Bounds on the spin states of a square of two-orbital ions with three electrons

The cluster has eight orbitals and three electrons, with model parameters in eV:
- ions A, B, C and D: orbitals a and b at ε = 0, with a raised by 0.3; U = 4, J = 0.8
Each atom has Σ εᵢnᵢ + U Σ nᵢ↑nᵢ↓, plus Kanamori's (U − 5J/2)nᵢnⱼ − 2J Sᵢ·Sⱼ + J(c†ᵢ↑c†ᵢ↓cⱼ↓cⱼ↑ + h.c.) for each pair of its orbitals. The hopping −t Σσ (c†ᵢσ cⱼσ + h.c.) has t = 1.4 for A(a)–B(a), B(a)–C(a), C(a)–D(a) and A(a)–D(a).

E(S) is this finite model's lowest energy with total spin S. Which spin is lowest, and how much of the Hilbert space does a proof need?

Bounds are rounded outwards (lower ones down, upper ones up, after a tiny safety margin that can shift even round values). Differences and percentages come from the printed numbers.

Write n(s) for an atom with n electrons and spin s. The atomic multiplets used below are
- A, B, C and D: 0(0) at 0; 1(1/2) at 0 and 0.3; 2(1) at 1.9; 2(0) at 3.446, 3.5 and 5.154; 3(1/2) at 8.6

Sort the states of spin S into classes by the multiplet on each atom, merging classes that differ by a symmetry of the bond pattern. If a state's parts have lengths xₖ, then ⟨H⟩ ≥ Σ fₖxₖ² − 2Σ τₖₗxₖxₗ, where fₖ is class k's atomic energy and τₖₗ, for l < k, is the norm of the hopping between two classes. So this comparison matrix's lowest eigenvalue bounds E(S) from below. H also conserves the parity of the electron count in each of {A(a), B(a), C(a), D(a)}, A(b), B(b), C(b) and D(b), so each parity sector can have its own matrix, and E(S) is at least the least of their bounds. Numerically a lowest state lies in (even, even, even, odd, even) for S = 1/2 and (even, even, even, even, odd) for S = 3/2. There the matrix has 11 classes for S = 1/2 and four classes for S = 3/2.

class | A B C D | f | τ to earlier rows, S = 1/2 | τ to earlier rows, S = 3/2 | x² at the bound, S = 1/2 | true weight
1 | 1(1/2) 1(1/2) 1(1/2) 0(0) | 0.3 + 0.3 = 0.6 | – | – | 0.212 | 0.224
2 | 1(1/2) 1(1/2) 1(1/2) 0(0) | 0.3 + 0.3 = 0.6 | 1.98 to 1 | 1.98 to 1 | 0.407 | 0.403
3 | 2(1) 0(0) 1(1/2) 0(0) | 2.2 | 1.98 to 2 | 1.98 to 2 | 0.091 | 0.097
4 | 2(1) 1(1/2) 0(0) 0(0) | 2.2 | 1.71 to 1, 1.98 to 3 | 1.98 to 1, 1.98 to 3 | 0.101 | 0.125
5 | 2(0) 0(0) 1(1/2) 0(0) | 3.446 | 1.59 to 2 | no such state | 0.018 | 0.020
6 | 2(0) 1(1/2) 0(0) 0(0) | 3.446 | 1.13 to 2, 0.977 to 4 | no such state | 0.023 | 0.026
7 | 2(0) 0(0) 1(1/2) 0(0) | 3.8 | 1.98 to 2 | no such state | 0.044 | 0.014
8 | 2(0) 1(1/2) 0(0) 0(0) | 3.8 | 1.71 to 1, 0.564 to 6, 1.98 to 7 | no such state | 0.039 | 0.021
9 | 2(0) 0(0) 1(1/2) 0(0) | 5.154 | 2.30 to 2 | no such state | 0.026 | 0.028
10 | 2(0) 1(1/2) 0(0) 0(0) | 5.154 | 1.63 to 2, 1.41 to 4, 0.814 to 8 | no such state | 0.032 | 0.035
11 | 3(1/2) 0(0) 0(0) 0(0) | 8.6 | 2.42 to 4, 1.40 to 8 | no such state | 0.007 | 0.007

With their entries unrounded, the matrices' lowest eigenvalues are at least −4.060 and −2.716. Next, keep all states below a cut in f. Alone they give an upper bound. Keeping their coupling to the rest, whose own block is replaced by floors from its comparison matrix, gives a lower bound. For S = 1/2 the cuts keep 64, 88 and 160 of 168 states. The last row is a verified diagonalization, and the others took 0.2 s in all.

method | E(1/2) | E(3/2)
classes by charge alone | ≥ −5.379 | ≥ −4.766
classes by multiplet | ≥ −4.272 | ≥ −2.716
classes by multiplet and parity | ≥ −4.272 | ≥ −2.716
cut at 1 eV | [−4.272, −1.524] | [−2.304, −1.899]
cut at 3 eV | [−4.186, −2.519] | [−1.913, −1.912]
cut at 6 eV | [−3.631, −3.546] | [−1.913, −1.912]
all states | [−3.6302, −3.6301] | [−1.9130, −1.9129]

For S = 1/2 the multiplet bound in the sector shown misses the last row's upper end by 0.4299 eV, or 12% of |E(1/2)|, which measures the gain from hopping. Making the true state's couplings between classes all negative changes nothing, so the slack comes from its parts not attaining the norms and floors. The ground state is a doublet, and the quartet is 1717.1 to 1717.3 meV higher. Given its upper bound, the rows down to classes by multiplet already exclude the other spin shown.

With every hopping scaled, the bound by multiplet and parity and a numerical eigenvector give these brackets.

factor | E(1/2) | E(3/2) | width/|E(1/2)|
0.25 | [−0.179, −0.118] | [−0.12322, −0.12321] | 52%
0.5 | [−1.342, −1.162] | [−0.863, −0.663] | 15%
1.5 | [−7.519, −6.271] | [−4.646, −3.299] | 20%
2 | [−10.843, −8.977] | [−6.600, −4.699] | 21%